The spin of five strongly repelling electrons on a seven-site cluster with nine bonds

The seven sites have one orbital each, and the nine bonds are 1–2–3–4–5–6, 1–6, 1–7, 2–7 and 4–7. The Hamiltonian is H = −t Σ hᵢⱼ + U Σ nᵢ↑nᵢ↓, where hᵢⱼ = Σσ (c†ᵢσ cⱼσ + h.c.) hops along a bond. Here t = 1, so energies are in units of t.

This finite Hubbard model holds five electrons, and E(S) is its lowest energy with total spin S. Which spin does the ground state have at large U, and from which U on can that be proved?

Each U that suffices for the proof is rounded up, as are bounds marked ≤. Ratios come from the printed numbers.

The one-electron levels are −2.68718, −1.14085, −1, 0, 1, 1.63957 and 2.18846. The fully polarized state fills the lowest five, for an energy of −3.8280 at any U. Let T be the hopping, P project on states with no doubly occupied site, and Q = 1 − P. At U = ∞ only PTP is left.

S | multiplets in P | in Q | lowest of T | lowest of PTP
1/2 | 105 | 385 | −8.6561 | −4.2491
3/2 | 84 | 140 | −7.5152 | −4.2175
5/2 | 21 | 0 | −3.8280 | −3.8280

The doublet wins at U = ∞, and since that state feels no repulsion, its energy E* ≈ −4.2491 is an upper bound at every U. For another spin, let γ be the height of PTP above E*, and κ the depth of T below E*, so that Q(H − E*)Q ≥ U − κ. With B = QTP, the Schur complement shows that this spin lies above E* once U > κ + ‖B(PTP − E*)⁻¹B†‖, and more crudely once U > κ + ‖B‖²/γ. For S = 3/2 the crude value is about 3.2661 + 12.39/0.0316. Keeping all of QHQ gives the exact U at which the spin passes E*. Each value is rounded up and verified (0.03 s in all), and covers every larger U. S = 5/2 has no states in Q, and stays above E*.

S | κ | γ | ‖B‖² | U that suffices: crude | with the resolvent | with all of QHQ
3/2 | 3.2661 | 0.0316 | 12.39 | 396 | 308 | 303

So the ground state is a doublet for every U ≥ 303. The crude test asks for 1.31 times that, and the resolvent for 1.02 times. The doublet's own energy is lower at finite U, and an upper bound found at one U holds for all smaller U. Using it in place of E* extends the proof a step at a time.

from U | E(1/2) ≤ | first other spin to reach it | proved down to U
303 | −4.2863 | 3/2 | 140
140 | −4.3299 | 3/2 | 85.4
85.4 | −4.3820 | 3/2 | 58.4
58.4 | −4.4438 | 3/2 | 42.4
42.4 | −4.5174 | 3/2 | 31.9
31.9 | −4.6054 | 3/2 | 24.5
24.5 | −4.7114 | 3/2 | 19.1
19.1 | −4.8381 | 3/2 | 15

Together these prove S = 1/2 for all U ≥ 15, where we stop. Uncertified values of E(S) − E*, for the spins that depend on U, are:

U | S = 1/2 | S = 3/2
10 | −1.070 | −0.855
20 | −0.563 | −0.439
50 | −0.228 | −0.160
100 | −0.113 | −0.064
200 | −0.057 | −0.016
500 | −0.023 | 0.012
1000 | −0.011 | 0.022

Other electron numbers N < 7 go the same way. Near ties at U = ∞ are left undecided.

N | E* | other S | κ | γ | ‖B‖² | U with the resolvent | with all of QHQ
2 | −4.5218 (S = 0) | 1 | −0.6938 | 0.6938 | 0.00 | 0 | 0
3 | −5.1173 (S = 1/2) | 3/2 | −0.2893 | 0.2893 | 0.00 | 0 | 0
4 | −5.1876 (S = 1) | 0 | 2.4685 | 0.3730 | 18.25 | 25.8 | 20.6
4 | the same | 2 | −0.3596 | 0.3596 | 0.00 | 0 | 0
6 | −2.608 (S = 0 or 1, within 0.01) | – | – | – | – | – | –